The lowest band of a two-dimensional electron in a stepped magnetic field

H = −∂²/∂x² + (−i∂/∂y − A(x))² acts in the continuum plane. The field B = A′ is 1 for x < 0, 0 for 0 < x < 0.5 and 1 for x > 0.5, and A(0) = 0. Enclose E, the bottom of the spectrum.

Bounds are rounded outwards (lower ones down, upper ones up), and the least values of G and the parabolas' minima are rounded down. Gaps come from the printed numbers.

Here A = x, 0 and x − 0.5 in turn. For ψ = e^(iky)f(x), the potential for f is (A − k)², with lowest level E(k). The commutator of the two velocities gives H ≥ B ≥ 0. Keeping some kinetic energy, H ≥ −0.2775∂²/∂x² + 0.85B, a potential with steps 0.85, 0 and 0.85 whose spectrum starts above 0.719.

From above, take f = 4 − x² on −2 < x < 2, and 0 elsewhere.
x | ∫f² | ∫f′² | ∫Af² | ∫A²f²
−2 to 0 | 256/15 | 32/3 | −32/3 | 1024/105
0 to 0.5 | 3683/480 | 1/6 | 0 | 0
0.5 to 2 | 1503/160 | 21/2 | 2619/640 | 12069/4480
The best k is ⟨A⟩ ≈ −0.1926, with energy 0.6250 + 0.3646 − 0.0371, so E ≤ 0.953.

At k = 0, for any continuous F, expanding ∫(f′ + Ff)² ≥ 0 bounds E(k) by the least of G = F′ − F² + A².
x | F | G | least
below −1 | −0.18 + 0.9x | 0.8676 + 0.324x + 0.19x² | 0.733
−1 to −0.75 | −0.16 + 0.92x | 0.8944 + 0.2944x + 0.1536x² | 0.753
−0.75 to −0.5 | −0.16 + 0.92x | 0.8944 + 0.2944x + 0.1536x² | 0.760
−0.5 to −0.25 | −0.18 + 0.88x | 0.8476 + 0.3168x + 0.2256x² | 0.745
−0.25 to 0 | −0.19 + 0.84x | 0.8039 + 0.3192x + 0.2944x² | 0.742
0 to 0.25 | −0.19 + 0.76x | 0.7239 + 0.2888x − 0.5776x² | 0.723
0.25 to 0.5 | −0.19 + 0.76x | 0.7239 + 0.2888x − 0.5776x² | 0.723
0.5 to 0.75 | −0.23 + 0.84x | 1.0371 − 0.6136x + 0.2944x² | 0.742
0.75 to 1 | −0.26 + 0.88x | 1.0624 − 0.5424x + 0.2256x² | 0.745
1 to 1.25 | −0.26 + 0.88x | 1.0624 − 0.5424x + 0.2256x² | 0.736
1.25 to 1.5 | −0.26 + 0.88x | 1.0624 − 0.5424x + 0.2256x² | 0.736
above 1.5 | −0.29 + 0.9x | 1.0659 − 0.478x + 0.19x² | 0.776
So E(0) ≥ 0.723, against an uncertified estimate of 0.764.

Outside −2.5 ≤ k ≤ 2.5, |A − k| ≥ 2.5 for 0 ≤ x ≤ 0.5. Any zero of A − k then has 2.5 magnetic lengths of uniform field on each side. Cut out with Neumann ends, that oscillator starts above 0.98|B|, and the potential is higher everywhere else, so E(k) ≥ 0.98. In between, E(k) − k² is a minimum of functions linear in k, so it's concave and lies above its chords. Fine step potentials bound E(k) at each node:
k | E(k) ≥ | parabola below E back to the last node (rounded) | its minimum
−2.5 | 0.999 | – | –
−1.8 | 0.994 | k² + 4.2929k + 5.4811 | 0.873 at −2.15
−1.2 | 0.954 | k² + 2.9333k + 3.0340 | 0.882 at −1.47
−0.8 | 0.884 | k² + 1.8250k + 1.7040 | 0.871 at −0.91
−0.5 | 0.820 | k² + 1.0867k + 1.1133 | 0.818 at −0.54
−0.2 | 0.773 | k² + 0.5433k + 0.8417 | 0.767 at −0.27
−0.08 | 0.765 | k² + 0.2133k + 0.7757 | 0.764 at −0.11
0 | 0.763 | k² + 0.0550k + 0.7630 | 0.762 at −0.028
0.08 | 0.765 | k² − 0.0550k + 0.7630 | 0.762 at 0.028
0.2 | 0.773 | k² − 0.2133k + 0.7757 | 0.764 at 0.11
0.5 | 0.820 | k² − 0.5433k + 0.8417 | 0.767 at 0.27
0.8 | 0.884 | k² − 1.0867k + 1.1133 | 0.818 at 0.54
1.2 | 0.954 | k² − 1.8250k + 1.7040 | 0.871 at 0.91
1.8 | 0.994 | k² − 2.9333k + 3.0340 | 0.882 at 1.47
2.5 | 0.999 | k² − 4.2929k + 5.4811 | 0.873 at 2.15
The weakest stretch, −0.08 to 0, gives E ≥ 0.762.

Finite elements at k = 0 give E ≤ 0.763675. Adding nodes where the bound is weakest, with each E(k) bounded to five places:
nodes | weakest k | lower | gap/max abs(B) | seconds
2 | 0.00 | −5.3 | 6.1 | 0.9
4 | 1.20 | −0.7 | 1.5 | 1
7 | −1.83 | 0.55 | 0.21 | 2
11 | −0.75 | 0.7556 | 0.0081 | 3
16 | 0.03 | 0.76272 | 9.6e-4 | 5
19 | −0.004 | 0.763602 | 7.3e-5 | 5
With 19 nodes, the parabolas stay above the unrounded upper bound outside [−0.03, 0.03], so any minimizing k lies there.

At k = 0, ⟨x⟩ ≈ 0.25, ⟨(A − k)²⟩ ≈ 0.333 and E″ ≈ 0.51, and the regions hold 0.37344, 0.25312 and 0.37344 of the state (uncertified). The band dips at least 0.236 below the bulk Landau level 1.